Free energy of a mixed-spin Heisenberg cluster of six sites

Quantum spins a, b, d, e, f of size 1/2 and c of size 5/2 have H = ΣJ S·S′ = a·c + b·c + c·d + c·f + 2 (b·e + d·e + d·f + e·f). With ħ and Boltzmann's constant 1, bound F = −T ln Z at T = 2.

Bounds are rounded outwards (lower ones down, upper ones up), and the gaps between them come from the printed numbers.

There are 2⁵ × 6 = 192 states. With X = S(S + 1) = 3/4 and 35/4, the means mₙ of Hⁿ over them are m₁ = 0, m₂ = ΣJ²XX′/3 = (4×(3/4)×(35/4) + 4×4×(3/4)²)/3 = 47/4 and, with two triangles, cdf and def, m₃ = (2/3)ΣΠ(JX) − ΣJ³XX′/6 = (2/3)(315/32 + 27/8) − (177/4)/6 = 23/16. Exact integer traces give the next ones as 11737/32, −45/32, 2043379/128, −2285227/256.

Adding angular momenta, c·(a + b + d + f) ≥ −7, 2 b·e ≥ −3/2 and 2 (d·e + d·f + e·f) ≥ −3/2, so H ≥ −10. Parallel spins give the ceiling 7.

Z/192 is the mean over the spectrum of φ(x) = exp(−(1/2)x), whose derivatives alternate in sign. A Gauss, Radau or Lobatto rule replaces the spectrum by a few weighted nodes with the same first K moments. It fixes none, one or both of those two ends as nodes, and the others are the roots of an orthogonal polynomial. By Hermite's remainder it overestimates Z if it has a node at −10, and otherwise underestimates it.
K = 2: Radau gives (47/447) φ(−10) + (400/447) φ(47/40) ≈ 15.60 + 0.50, so F ≥ −16.073.
   Radau gives (196/243) φ(−47/28) + (47/243) φ(7) ≈ 1.8670 + 0.0058, so F ≤ −11.769.
K = 3: Lobatto gives 0.0460862 φ(−10) + 0.81477 φ(−587/932) + 0.139146 φ(7) ≈ 6.840 + 1.116 + 0.004, so F ≥ −14.664.
   Gauss, from the roots of 188x² − 23x − 2209, gives 0.5089 φ(−3.367) + 0.4911 φ(3.490) ≈ 2.740 + 0.086, so F ≤ −12.592.
K = 4: Radau, from the roots of 269136x² − 617996x − 2474891, gives 0.02245 φ(−10) + 0.6272 φ(−2.094) + 0.3503 φ(4.391) ≈ 3.332 + 1.787 + 0.039, so F ≥ −13.797.
   Radau, from the roots of 109472x² + 396156x − 598839, gives 0.28430 φ(−4.7664) + 0.6245 φ(1.148) + 0.09119 φ(7) ≈ 3.0817 + 0.3518 + 0.0028, so F ≤ −12.983.
K = 5: Lobatto, from the roots of x² + 1.667x − 6.699, gives 0.010999 φ(−10) + 0.3960 φ(−3.553) + 0.5150 φ(1.886) + 0.07796 φ(7) ≈ 1.632 + 2.340 + 0.201 + 0.002, so F ≥ −13.374.
   Gauss, from the roots of x³ + 0.27640x² − 31.249x − 4.6852, gives 0.17737 φ(−5.6554) + 0.6243 φ(−0.1498) + 0.1983 φ(5.529) ≈ 2.9987 + 0.6729 + 0.0125, so F ≤ −13.123.
K = 6: Radau, from the roots of x³ − 2.371734x² − 25.16854x + 19.66622, gives 0.0070035 φ(−10) + 0.281520 φ(−4.38707) + 0.5644 φ(0.7455) + 0.1471 φ(6.013) ≈ 1.0394 + 2.5243 + 0.3888 + 0.0073, so F ≥ −13.268.
   Radau, from the roots of x³ + 5.6539x² − 11.789x − 34.101, gives 0.090610 φ(−6.6554) + 0.4833 φ(−1.818) + 0.3590 φ(2.819) + 0.06708 φ(7) ≈ 2.526 + 1.199 + 0.088 + 0.002, so F ≤ −13.192.

Twenty traces took 0.01 s. Gaps are relative to −T ln 192 − F, which is 2.70 at the last row's midpoint, and K = 11 is skipped.
K | F ≥ | F ≤ | gap
6 | −13.268 | −13.192 | 2.8%
7 | −13.224 | −13.206 | 0.67%
8 | −13.2167 | −13.2127 | 0.15%
9 | −13.21405 | −13.21341 | 0.024%
10 | −13.21377 | −13.21364 | 0.0048%
12 | −13.2136640 | −13.2136618 | 8.1×10⁻⁵%
For the lower bound at K = 6, the bond-by-bond floor −13 gives −13.348, and the floor −8.33 from a certified diagonalization gives −13.234.

The susceptibility has χT = tr M²e^(−H/T)/Z, with M = ΣSᶻ. The same rules bound that trace, on the spectrum weighted by M², and it is divided by the opposite bound on Z. The mean of M² over all states is ΣX/3 = 25/6, that of M²H is (2/9)ΣJXX′ = 41/6, and higher powers of H give 1391/24, 21611/96, 373195/192, 1225743/128. With K = 12:
T | F ≥ | F ≤ | χT ≥ | χT ≤
8 | −42.788 | −42.787 | 3.387 | 3.388
4 | −22.458 | −22.457 | 2.761 | 2.762
2 | −13.214 | −13.213 | 1.893 | 1.894
1 | −9.813 | −9.810 | 1.076 | 1.081
1/2 | −8.98 | −8.88 | 0.58 | 1.06